Extended Bose–Hubbard model on the maple-leaf lattice at filling 1

Each site of the infinite maple-leaf lattice (the 3.3.3.3.6 tiling, whose bonds form disjoint hexagons, disjoint triangles and dimers) holds any number of bosons, n = b†b. A site has 2 hexagon bonds, 2 triangle bonds and 1 dimer bond.
H = −Σ_hexagon K_ij − 2 Σ_triangle K_ij − 3 Σ_dimer K_ij + (1/3) Σ_hexagon n_i n_j + (2/3) Σ_triangle n_i n_j + Σ_dimer n_i n_j + Σ u_i, with K_ij = b_i†b_j + h.c. and u = 5n(n − 1).
Bound e, the lowest energy per site at mean density ⟨n⟩ = 1.

Bounds and percentage ranges are rounded outwards (lower ends down, upper ends up). Gaps and other percentages come from the printed numbers.

Anderson's bound writes H as a sum of overlapping cluster Hamiltonians h, each at least its lowest level. Single bonds need no chemical potential here. Each h conserves N = Σ n, so small N can be diagonalized (levels at or near the minimum are rounded down, to certified floors). For the tail of large N, h is bounded by a sum of one-site floors, since ±K_ij ≤ n_i + n_j, and n_i n_j ≥ 0.
A hexagon bond has h = −K₁₂ + (1/3)n₁n₂ + (1/9)(u₁ + u₂). On |1, 1⟩, |2, 0⟩ (symmetrized) it is [1/3, −2; −2, 10/9]. For N = 0…4 the lowest levels are 0, −1, −1.3153, −0.926, 0.171. For whole n the floor is (5/9)n² − (14/9)n ≥ n − 26/9 on each end, so h ≥ N − 52/9, which is at least −0.7778 from N = 5 on.
A triangle bond has 2 times the h of a hexagon bond.
A dimer bond has 3 times the h of a hexagon bond.
So e ≥ −1.3153 − 2.6306 + 1/2 × (−3.9459) ≥ −5.919.

For the star of bonds around a site, let h be 0.61u − 1.07n at the centre, plus the mean of 0.07u + 0.15n − K + (1/3)n n_centre over its 2 hexagon neighbours, plus the mean of 0.18u + 0.04n − 2K + (2/3)n n_centre over its 2 triangle neighbours, plus 0.14u + 0.02n − 1.5K + 0.5n n_centre for its dimer neighbour. For N = 0…9 the lowest levels are 0, −2.769, −4.018, −4.74, −5.143, −5.328, −5.3446, −5.209, −4.93, −4.512, and none is below −3.960 from there to N = 18. For whole n the floor is 3.05n² − 8.62n ≥ n − 7.04 on the centre, 0.175n² − 0.6n ≥ n − 3.625 on each of 2 tips, 0.45n² − 1.43n ≥ n − 3.24 on each of 2 tips and 0.7n² − 2.18n ≥ n − 3.56 on one tip, so h ≥ N − 24.33, which is at least −5.33 from N = 19 on. The stars add up to H with u replaced by u − 0.86n, so e ≥ 0.86 − 5.3446 ≥ −4.485.

Trial states bound e from above. The best Gutzwiller product of one-site states that was found has probabilities P(0), P(1), … ≈ 0.254, 0.520, 0.200, 0.025, 0.001, <0.001, … with |⟨b⟩| = 0.95. From its unrounded amplitudes, on-site energy 2.8331, neighbours' interaction 1.5 and hopping −8.1855 give e ≤ −3.852. Products of clusters of 2 sites, holding all the dimer bonds, give −3.949. Those of 3 and 2 sites, holding 1/6 of the hexagon bonds, 1/6 of the triangle bonds and 5/6 of the dimer bonds, give −3.956. Those of 4 sites, holding 1/4 of the hexagon bonds, 1/4 of the triangle bonds and all the dimer bonds, give −3.986.

In the table, a cluster's bonds first have equal weights within a class, each with its share of its ends. Then each u, n, K_ij and n_i n_j gets its own weight. The chemical potential is optimized for every entry. Sectors up to the listed N are certified one by one, on symmetric states, which hold the lowest level by Perron–Frobenius. A star's rim is the bonds among its tips. Reweighting the stars with their rims stalled, so that entry repeats the equal weights' bound. Gaps from the reweighted bounds to −3.986 are relative to T = 8.19, the size of the hopping energy in the cluster product.
clusters | sites | N ≤ | states in the largest sector | e ≥ (equal) | e ≥ (reweighted) | gap | seconds
bonds | 2, 2, 2 | 24 | 13 | −5.919 | −5.919 | 24% | 0.3
triangles | 3, 3 | 8 | 45 | −5.141 | −5.131 | 14% | 0.2
two triangles on one bond | 4, 4 | 10 | 286 | −4.808 | −4.780 | 9.7% | 0.6
stars | 6 | 18 | 10516 | −4.504 | −4.485 | 6.1% | 4
stars with their rims | 6 | 23 | 98280 | −4.546 | −4.546 | 6.8% | 210

Once averaged over the lattice's symmetries, a state has the same ⟨n⟩, ⟨u⟩ and ⟨K⟩ throughout each class, and reweighting exploits that. The optimum of the equally weighted stars has these uncertified averages:
part | averages | its best share of the class's u or K
α: 1 site of degree 5 | ⟨n⟩ = 1.00, ⟨u⟩ = 2.73 | 0.60
β: 2 sites of degree 1 | ⟨n⟩ = 0.99, ⟨u⟩ = 2.24 | 0.07
γ: 2 sites of degree 1 | ⟨n⟩ = 1.00, ⟨u⟩ = 2.43 | 0.19
δ: 1 site of degree 1 | ⟨n⟩ = 1.01, ⟨u⟩ = 2.53 | 0.14
2 hexagon bonds α–β | ⟨K⟩ = 1.80 | 1.00
2 triangle bonds α–γ | ⟨K⟩ = 1.87 | 1.00
1 dimer bond α–δ | ⟨K⟩ = 1.91 | 1.00
After reweighting, ⟨u⟩ = 2.59 on sites, ⟨K⟩ = 1.82 on hexagon bonds, ⟨K⟩ = 1.87 on triangle bonds and ⟨K⟩ = 1.90 on dimer bonds. Leaving the weights of n or of u unoptimized gives −4.492 or −4.504. With all weights free, also making equivalent sites agree on every P(n) up to n = 4 gives −4.484. At the reweighted optimum (−4.485) the 6-site cluster has N = 6, and P(n) ≈ 0.239, 0.542, 0.200, 0.019, <0.001, … on a site of degree 5, against 0.250, 0.526, 0.200, 0.023, 0.001, <0.001, … in the cluster product. Thus −4.484 ≤ e ≤ −3.986, and the Gutzwiller bound is too high by 1.6% to 7.8% of T.

With the hopping scaled by s, using reweighted two triangles on one bond:
s | e ≥ | Gutzwiller e ≤ | its largest |⟨b⟩|
1/4 | 0.935 | 1.394 | 0.59
1/2 | −0.696 | 0.001 | 0.87
3/4 | −2.682 | −1.850 | 0.93
5/4 | −6.928 | −5.928 | 0.97
3/2 | −9.105 | −8.048 | 0.97
2 | −13.506 | −12.364 | 0.98
As e is concave in s, the true hopping energy at s = 1 is at least (−13.506 + 3.986)/1 = −9.52 and at most (−3.986 + 0.696)/0.5 = −6.58.